Bottom of the lowest band, from local energies, in a body-centred orthorhombic lattice with space group Immm

A particle in the infinite continuum has H = −∇² + V, where

V = −0.4 C₁ + 0.4 C₂
C₁ = cos x cos y
C₂ = cos x cos z

The coordinates are the phases bᵢ·r of the conventional cell's reciprocal basis, so ∇² = ∂x² + 1.5∂y² + 2∂z², with energies in units of ħ²b₁²/2m. Reciprocal vectors G = (h, j, l) have integer entries with h + j + l even, and |G|² = h² + 1.5j² + 2l². Bound the least energy E₀, which is measured from V's mean.

Bounds are rounded outwards (lower ones down, upper ones up). Percentages come from the printed numbers.

Term by term, V ≥ v = −(0.4×1 + 0.4×1) = −0.8. To improve on E₀ ≥ −0.8, write H = (∇ + ∇S)†·(∇ + ∇S) + ε, with S real and periodic. Here ε = V + ∇²S − |∇S|² is the local energy of exp(−S). The first term is nonnegative and annihilates exp(−S), so min ε ≤ E₀ ≤ max ε (Barta).

Build S from C₁ and C₂. Each symmetrized wave C below has −∇²C = tC, so its coefficient in ∇Cᵢ·∇Cⱼ is that in CᵢCⱼ times (tᵢ + tⱼ − t)/2.

wave | t | size at most
C₁ | 2.5 | 1
C₂ | 3 | 1
C₃ = cos y cos z | 3.5 | 1
C₄ = cos 2x | 4 | 1
C₅ = cos 2y | 6 | 1
C₆ = cos 2x cos y cos z | 7.5 | 1
C₇ = cos 2z | 8 | 1
C₈ = cos 2x cos 2y | 10 | 1
C₉ = cos 2x cos 2z | 12 | 1

C₁² = 1/4 + (1/4) C₄ + (1/4) C₅ + (1/4) C₈, so |∇C₁|² = 5/8 + (1/8) C₄ − (1/8) C₅ − (5/8) C₈
C₁C₂ = (1/2) C₃ + (1/2) C₆, so ∇C₁·∇C₂ = (1/2) C₃ − (1/2) C₆
C₂² = 1/4 + (1/4) C₄ + (1/4) C₇ + (1/4) C₉, so |∇C₂|² = 3/4 + (1/4) C₄ − (1/4) C₇ − (3/4) C₉

For S = s₁C₁ + s₂C₂, ε has mean −0.625 s₁² − 0.75 s₂², and its terms include C₁ times −0.4 − 2.5 s₁ and C₂ times 0.4 − 3 s₂.

The coefficients −0.16 and 2/15 would make ∇²S cancel V. Tuned for a term-by-term estimate, S = −0.16 C₁ + 0.13 C₂ gives
ε = −0.028675 + 0.01 C₂ + 0.0208 C₃ − 0.007425 C₄ + 0.0032 C₅ − 0.0208 C₆ + 0.004225 C₇ + 0.016 C₈ + 0.012675 C₉.
The waves add up to at most 0.09513 in size, so E₀ ≥ −0.1239.

Tuned for the true minimum, S = −0.15 C₁ + 0.13 C₂ gives
ε = −0.0267375 − 0.025 C₁ + 0.01 C₂ + 0.0195 C₃ − 0.0070375 C₄ + 0.0028125 C₅ − 0.0195 C₆ + 0.004225 C₇ + 0.0140625 C₈ + 0.012675 C₉.
At (π/2, 0, π), ε ≈ −0.0784, and subdivision proves −0.0824 ≤ ε ≤ 0.036 everywhere.

Since min ε is concave in S, it can be maximized numerically, and then proved by subdivision. The listed waves join S in order of their terms' sizes in the last ε above. The shortfall is measured from the upper end of −0.0294655 ≤ E₀ ≤ −0.0294654, which Ritz's method and a Schur complement give in 781 fully symmetric functions (the ground state is positive, so it has that symmetry).

waves in S | rounded coefficients of C₁, C₂ | E₀ ≥ | relative shortfall | time
C₁ and C₂ | −0.14, 0.14 | −0.0817 | 177% | 59 ms
+ C₃, C₆ | −0.16, 0.13 | −0.0717 | 143% | 0.3 s
+ C₄, C₈, C₉ | −0.16, 0.13 | −0.0379 | 29% | 0.5 s
+ C₅, C₇ | −0.16, 0.13 | −0.0323 | 9.6% | 0.5 s
+ 9 more from the previous row's ε | −0.16, 0.13 | −0.02983 | 1.2% | 2.5 s
+ 18 more from the previous row's ε | −0.16, 0.13 | −0.029482 | 0.056% | 2.0 s

Second-order perturbation theory gives −0.4²×(1/4)/2.5 − 0.4²×(1/4)/3 ≈ −0.029333, which is provably too high, by about 0.45% of |E₀|.

Scale V by λ, and compare the first row's bound and relative shortfall with those of the Schur complement on the 3 functions of least t, which lowers λV among the rest to a floor proved afresh for each λ. Barta's bounds use the unrounded coefficients.

λ | E₀ at most | floor of λV | rounded coefficients in S | Barta | Schur
0.25 | −0.001833860 | −0.2 | −0.039, 0.034 | −0.00535 (192%) | −0.001833952 (0.0050%)
1 | −0.0294654 | −0.8 | −0.14, 0.14 | −0.0817 (177%) | −0.02958 (0.39%)
4 | −0.492 | −3.2 | −0.43, 0.45 | −0.969 (97%) | −0.767 (56%)
16 | −6.11 | −12.8 | −1.1, 1.1 | −7.18 (18%) | −12.08 (98%)

Barta's bound is the higher only at λ = 16.